Closed-form bounds for m-xylylene in the Hubbard model

The molecule is C₈H₈, with the SMILES [CH2]c1cccc([CH2])c1. Its eight carbons, numbered in that order, have one π orbital each, and the eight bonds are 1–2–…–7, 2–8 and 6–8. The Hamiltonian is H = −t Σ hᵢⱼ + U Σ nᵢ↑nᵢ↓, where hᵢⱼ = Σσ (c†ᵢσ cⱼσ + h.c.) hops along a bond. Here t = 1 and U = 12, so energies are in units of t.

We bracket E₀, the lowest energy of this finite lattice model with eight π electrons, from the bond graph and its spectrum. Working figures are rounded, while bounds come from interval arithmetic.

Bounds are rounded outwards (lower ones down, upper ones up), and working figures to the nearest. Gaps and percentages come from the printed bounds.

The graph is bipartite, with the five atoms 1, 3, 5, 7 and 8 on one sublattice and three on the other, so by Lieb's theorem the ground state has spin 1. Its adjacency matrix A has two zero eigenvalues, and the others are ±x, where y = x² solves y³ − 8y² + 18y − 12 = 0. So x = 2.1753, 1.4142 and 1.1260. Dropping the repulsion gives E₀ ≥ −2Σx ≥ −9.432.

At half filling the repulsion equals 6Σ(nᵢ − 1)². Shared equally among each atom's bonds, it leaves 8 dimers, whose lowest states are singlets at w/2 − √(w²/4 + 4), with w the mean of 12/degree over the two ends.

degrees | bonds | w | energy ≥
1 and 3 | 2 | 8 | −0.4722
2 and 2 | 2 | 6 | −0.6056
2 and 3 | 4 | 5 | −0.7016

These add up to −4.9620. Give each atom all of its repulsion and half of each hop. Its d neighbours act as one orbital with hopping √d/2, so that star's lowest energy is 3 − √(9 + d). With two of degree 1, four of degree 2 and two of degree 3, E₀ ≥ −2×0.1623 − 4×0.3167 − 2×0.4642 = −2.5198.

Langer and Mattis's bound splits H − 24 by spin, into two copies of Tσ + 3Σsᵢ(nᵢσ − ½), where Tσ is one spin's hopping and sᵢ = 2nᵢ,−σ − 1 = ±1 is conserved. With s the diagonal matrix of those signs, each is at least −½tr√(A² + 9 − 3(As + sA)). Changing sign on one sublattice reverses only the last term, so by concavity it can be dropped:
E₀ ≥ 24 − tr√(A² + 9) ≈ 24 − 2(3.7057 + 3.3166 + 3.2044) − 2×3 = −2.4534, and the certified bound is E₀ ≥ −2.454.

For upper bounds, let the two spins fill the negative levels of −A with opposite staggered potentials ±Δ. At Δ = 5.8, with ω = √(x² + Δ²), each eigenvalue ±x contributes −x²/ω to the hopping energy and Δ/ω to the total staggered moment.

x | eigenvalues | ω | x²/ω | Δ/ω
2.1753 | 2 | 6.1945 | 0.7639 | 0.9363
1.4142 | 2 | 5.9699 | 0.3350 | 0.9715
1.1260 | 2 | 5.9083 | 0.2146 | 0.9817
0.0000 | 2 | 5.8000 | 0.0000 | 1.0000

The hopping energy is −2.6270, and the moment per atom is m = 0.97238. Each atom's double occupancy is (1 − mᵢ²)/4, and uneven moments only lower the total, so this spin-density wave's repulsion is at most 24(1 − m²) ≈ 1.3075, and E₀ ≤ −1.319.

A product of singlets puts the six-electron ground state on the hexagon {2, 3, 4, 5, 6, 8} (at most −1.3998), and leaves one electron on each of atoms 1 and 7. The other two bonds average to zero, so E₀ ≤ −1.399.

With the product of singlets, −2.454 ≤ E₀ ≤ −1.399, a gap of 75% of that state's binding energy from separate atoms. Redoing the closed-form constructions at other U gives:

U | E₀ ≥ | ≤ spin-density wave | ≤ product of singlets | gap to the best of these
0.5 | −8.714 | −8.502 | −7.275 | 2.5%
1 | −8.059 | −7.597 | −6.601 | 6.1%
2 | −6.929 | −5.928 | −5.409 | 17%
4 | −5.265 | −3.665 | −3.668 | 44%
8 | −3.400 | −1.954 | −2.048 | 66%
16 | −1.903 | −0.994 | −1.060 | 80%